Bounds from concavity in the Hubbard model on a chain with four-rings and four sites per cell at n = 1

Spin-½ electrons move on an infinite one-dimensional lattice with sites A, B, C and D in each cell. Each cell's bonds, with the far end's cell offset in brackets, are of four types:
  α: A–D
  β: B–D, C–D
  γ: A–A(1)
  δ: D–D(1)
Coordination numbers are 3 for A, 1 for B and C, and 5 for D.

  H = −Σ_bonds t T_ij + Σ_sites (U/2) q_i²,

with T_ij = Σ_σ (c†_iσ c_jσ + h.c.) and q_i = n_i − 1. Here t = 1 and U = 4. There is n = 1 electron per site, and e is the ground-state energy per site. What do energy bounds at other values of U prove about w = ⟨∂H/∂U⟩ per site, in any ground state at U = 4?

Bounds on e and w are rounded outwards (lower ones down, upper ones up), and a tiny safety margin can shift even round values. Gaps come from the printed numbers.

Here w = 0.125⟨q_i² on A⟩ + 0.25⟨q_i² on B and C⟩ + 0.125⟨q_i² on D⟩, averaged over equivalent terms. The ground state at U = 4 is a trial state at any other U, so e(U) ≤ e(4) + (U − 4)w. A lower bound at a larger U therefore limits w from below, and one at a smaller U from above.

Lower bounds come from Anderson's argument. In a symmetry-averaged state equivalent terms have equal means, so one cell of H has the same mean as any cluster operator h with the same total coefficient for each type of term. That mean is at least the lowest level of h over all particle numbers, or the sum of these if several clusters share h. The equivalent sites are B ~ C. The coefficients are optimized on the sites A0 B0 D0 A1 (I) and B0 C0 D0 D1 (II), and then on A0 D0 A1 B1 C1 D1 A2 D2, there with T_ij and S_i·S_j allowed on further pairs (S_i the spin at i), in 4 s a point. Sites are named by position, so B1 is site B of cell 1. Upper bounds are from matrix-product states of bond dimension up to 56. The gap between the two is given relative to the energy that the upper bound gains over uncorrelated sites, filled at random so as to minimize just the on-site terms. These have energy 0.

At U = 4, with sites numbered from 1 as listed, the coefficients on four sites round to
  h on I = −T_13 − 0.01 T_23 − T_14 + 1.93 q_1² + 0.07 q_4² + 0.17 q_3².
  h on II = −1.99(T_13 + T_23)/2 − T_34 + 4(q_1² + q_2²)/2 + 2.29 q_3² − 0.46 q_4².
With 0, 1, 2, … electrons the lowest levels are about 2.17, −0.53, −1.89, −1.948, −1.950, −1.948, −1.89, −0.53, 2.17 on I; 5.83, 2.13, −0.57, −1.984, −1.985, −1.984, −0.57, 2.13, 5.83 on II. The proved minima give e ≥ [−1.9501 − 1.9849]/4 ≥ −0.984.

At U = 8, the coefficients on four sites round to
  h on I = −T_13 − 0.03 T_23 − T_14 + 3.7 q_1² + 0.3 q_4² − 0.01 q_2² + 0.55 q_3².
  h on II = −1.97(T_13 + T_23)/2 − T_34 + 8.01(q_1² + q_2²)/2 + 3.83 q_3² − 0.38 q_4².
The levels are about 4.54, 0.31, −1.08, −1.337, −1.332, −1.337, −1.08, 0.31, 4.54 on I; 11.46, 6.06, 1.71, −1.318, −1.316, −1.318, 1.71, 6.06, 11.46 on II. The proved minima give e ≥ [−1.3373 − 1.3180]/4 ≥ −0.664. A separate certificate, not shown, has less rounded coefficients, and its own minima over all particle numbers give −0.663.

The table's other lower bounds, including all those on 8 sites, come from separate certificates that are not shown. Unless stated otherwise, what follows uses the better lower bound in each row.
U | lower bound, 4 sites | lower bound, 8 sites | upper bound | gap
0 | −1.574 | −1.249 | – | –
1 | −1.385 | −1.061 | – | –
2 | −1.230 | −0.901 | −0.816 | 10%
3 | −1.098 | −0.768 | – | –
4 | −0.984 | −0.658 | −0.584 | 13%
6 | −0.800 | −0.495 | – | –
8 | −0.663 | −0.388 | −0.347 | 12%
12 | −0.480 | −0.266 | – | –
16 | −0.369 | −0.200 | – | –

The chords from U = 4 are:
  to 0: w ≤ (−0.584 + 1.249)/4 ≤ 0.167
  to 1: w ≤ (−0.584 + 1.061)/3 ≤ 0.159
  to 2: w ≤ (−0.584 + 0.901)/2 ≤ 0.159
  to 3: w ≤ (−0.584 + 0.768) ≤ 0.184
  to 6: w ≥ (−0.495 + 0.584)/2 ≥ 0.044
  to 8: w ≥ (−0.388 + 0.584)/4 ≥ 0.049
  to 12: w ≥ (−0.266 + 0.584)/8 ≥ 0.039
  to 16: w ≥ (−0.200 + 0.584)/12 ≥ 0.032
So 0.049 ≤ w ≤ 0.159, from U = 8 and 2. The trial state has 0.091 (uncertified). With four sites the range is 0.017 to 0.248. The short chord to 6 is not the best, and over so small a step the gap 0.074 amounts to 0.037 in w.

At U = 2 the best chords go to 6 and 0: w ≥ (−0.495 + 0.816)/4 ≥ 0.080 and w ≤ (−0.816 + 1.249)/2 ≤ 0.217, against 0.144 in the trial state.
At U = 8 the best chords go to 12 and 6: w ≥ (−0.266 + 0.347)/4 ≥ 0.020 and w ≤ (−0.347 + 0.495)/2 ≤ 0.074, against 0.037 in the trial state.
Thus w falls by at least 0.006 from U = 2 to 8. Concavity also fills in the table: e(5) is at least the average of −0.658 and −0.495, so at least −0.577, and at most −0.584 + 1 × (0.159) ≤ −0.425.